Pairing of 32 active spin-½ fermions in an evenly spaced ladder of 6-fold levels: quasi-spin bounds

The model keeps six levels at ε = 0, 1, 2, 3, 4, 5 (in model units), with room for Ω = 3, 3, 3, 3, 3, 3 time-reversed pairs. All 32 spin-½ fermions are paired (seniority 0). With p_j pairs in level j, and S₊ = Σ S_j₊ creating a pair in any state,
H = 2 p₂ + 4 p₃ + 6 p₄ + 8 p₅ + 10 p₆ − G S₊S₋, G = 1.5.
Bound the lowest energy E in this sector.

Bounds are rounded outwards (lower ones down, upper ones up), and the terms that go into them to the safe side. Gaps come from the printed numbers, unless stated otherwise.

The levels are quasi-spins 3/2, 3/2, 3/2, 3/2, 3/2, 3/2, with S_j₊S_j₋ = p_j(Ω_j − p_j + 1). The Fermi sea p = (3, 3, 3, 3, 3, 1) gives E ≤ 70 − 1.5·(3·1 + 3·1 + 3·1 + 3·1 + 3·1 + 1·3) = 43. The total quasi-spin is ≤ 9, so its Casimir gives S₊S₋ ≤ 16·3 = 48 and E ≥ 70 − 1.5·48 = −2. The state φ that attains 48 fills each level to 8/9, and has energy (8/9)·90 − 72 ≤ 8.0.

Cauchy–Schwarz. Here the hole ordering S₊S₋ = S₋S₊ + 14 does better. With weights w = 0.139, 0.148, 0.158, 0.17, 0.184, 0.201 of sum 1, S₋S₊ ≤ Σ S_j₋S_j₊/w_j, so H ≥ Σ f_j(p_j) − 21 with convex f_j:
f₁ = −(1.5/0.139)(p + 1)(3 − p), increments −10.8, 10.8, 32.4
f₂ = 2 p − (1.5/0.148)(p + 1)(3 − p), increments −8.1, 12.1, 32.4
f₃ = 4 p − (1.5/0.158)(p + 1)(3 − p), increments −5.5, 13.5, 32.5
f₄ = 6 p − (1.5/0.17)(p + 1)(3 − p), increments −2.8, 14.8, 32.5
f₅ = 8 p − (1.5/0.184)(p + 1)(3 − p), increments −0.2, 16.2, 32.5
f₆ = 10 p − (1.5/0.201)(p + 1)(3 − p), increments 2.5, 17.5, 32.4
The 16 smallest increments end at 32.5 (next: 32.5) and give p = (3, 3, 2, 2, 3, 3), so E ≥ 0 + 6 − 20.49 − 14.48 + 24 + 30 − 21 ≥ 4.03.

Two-level pieces. Write H as a sum of five pieces, each with one step of the spectrum and a share of G, so that E is at least the sum of their minima. With q pairs above level k, a piece is tridiagonal in q, for two quasi-spins that Perron–Frobenius makes maximal.
k | piece | quasi-spins | q | lowest ≥
1 | 2 q − 0.195 S₊S₋ | 3/2, 15/2 | 13 to 15 | 17.088
2 | 2 q − 0.285 S₊S₋ | 3, 6 | 10 to 12 | 7.366
3 | 2 q − 0.345 S₊S₋ | 9/2, 9/2 | 7 to 9 | −0.858
4 | 2 q − 0.36 S₊S₋ | 6, 3 | 4 to 6 | −6.892
5 | 2 q − 0.315 S₊S₋ | 15/2, 3/2 | 1 to 3 | −10.014
Piece 1 has diagonal (17.81, 21.76, 26.49) and off-diagonal −0.195·(√84, √60). Shifted by −17.088, its pivots are 0.722, 0.248, 0.20 > 0.
Piece 2 has diagonal (9.74, 12.88, 17.16) and off-diagonal −0.285·(√132, √120). Shifted by −7.366, its pivots are 2.37, 0.998, 0.025 > 0.
Piece 3 has diagonal (3.65, 4.96, 7.65) and off-diagonal −0.345·(12, 12). Shifted by 0.858, its pivots are 4.51, 2.02, 0.0060 > 0.
Summing all five, E ≥ 6.690.

Schur complement. The state φ draws 16 of 18 places without replacement, so its energy variance is (16·2/17)·[660/18 − (90/18)²] ≤ 21.961. Orthogonal to φ the quasi-spin is ≤ 8, so S₊S₋ ≤ 15·2 and H ≥ 70 − 1.5·30 = 25. The lower root of (8 − E)(25 − E) = 21.961 gives E ≥ 6.793.

Barta. No off-diagonal element of H is positive, so E is at least the least local energy Hψ/ψ of any ψ > 0. With the amplitude Π x_j^p_j on each placement of the 16 pairs, Hψ/ψ = Σ 2ε_j p_j − G[16 + (Σ p_j/x_j)(Σ (Ω_j − p_j) x_j)]. For x = 1, 0.9383, 0.8767, 0.815, 0.7533, 0.6916, the five lowest of the 21 fillings p and the highest are
(3, 3, 1, 3, 3, 3): 82 − 1.5·(16 + 19.33914·1.7534) ≥ 7.136
(3, 3, 3, 1, 3, 3): 78 − 1.5·(16 + 19.16644·1.63) ≥ 7.138
(1, 3, 3, 3, 3, 3): 90 − 1.5·(16 + 19.6205·2) ≥ 7.138
(3, 3, 3, 3, 1, 3): 74 − 1.5·(16 + 18.96544·1.5066) ≥ 7.140
(3, 1, 3, 3, 3, 3): 86 − 1.5·(16 + 19.489·1.8766) ≥ 7.140
(2, 3, 3, 3, 3, 2): 80 − 1.5·(16 + 19.1745·1.6916) ≥ 7.346
So E ≥ 7.136.

The projected BCS state (S₁₊ + 0.94 S₂₊ + 0.87 S₃₊ + 0.81 S₄₊ + 0.75 S₅₊ + 0.69 S₆₊)¹⁶|0⟩/16! has a squared norm of about 0.539, the t¹⁶ coefficient of (1 + t)³ (1 + 0.8836 t)³ (1 + 0.7569 t)³ (1 + 0.6561 t)³ (1 + 0.5625 t)³ (1 + 0.4761 t)³. It has ⟨p⟩ ≈ 2.77, 2.74, 2.70, 2.66, 2.60, 2.54 and, from unrounded values, Σ 2ε_j⟨p_j⟩ ≤ 78.3756 and ⟨S₊S₋⟩ ≥ 47.45678, so E ≤ 78.3756 − 1.5·47.45678 ≤ 7.191. Barta's least and greatest local energies Hψ/ψ for a converged ψ > 0 (21 components, 20 ms) give 7.189 ≤ E ≤ 7.190, with ⟨p⟩ ≈ 2.77, 2.74, 2.70, 2.66, 2.60, 2.54. That upper bound is a gain of 35.81 on the sea, of which this projected state misses 0.0028%.

The column G = 1.5 gives the gap from each lower bound above to 7.190, as a share of that gain. The other two use their own gains, and retuned, unrounded bounds.
method | G = 0.375 | G = 1.5 | G = 6 | time
Casimir | 161% | 26% | 5.8% | <1 ms
Cauchy–Schwarz | 21% | 8.8% | 7.1% | 40 ms
two-level pieces | 25% | 1.4% | 0.076% | 0.2 s
Schur | 82% | 1.1% | 0.012% | <1 ms
Barta | 4.0% | 0.15% | 0.0075% | 30 ms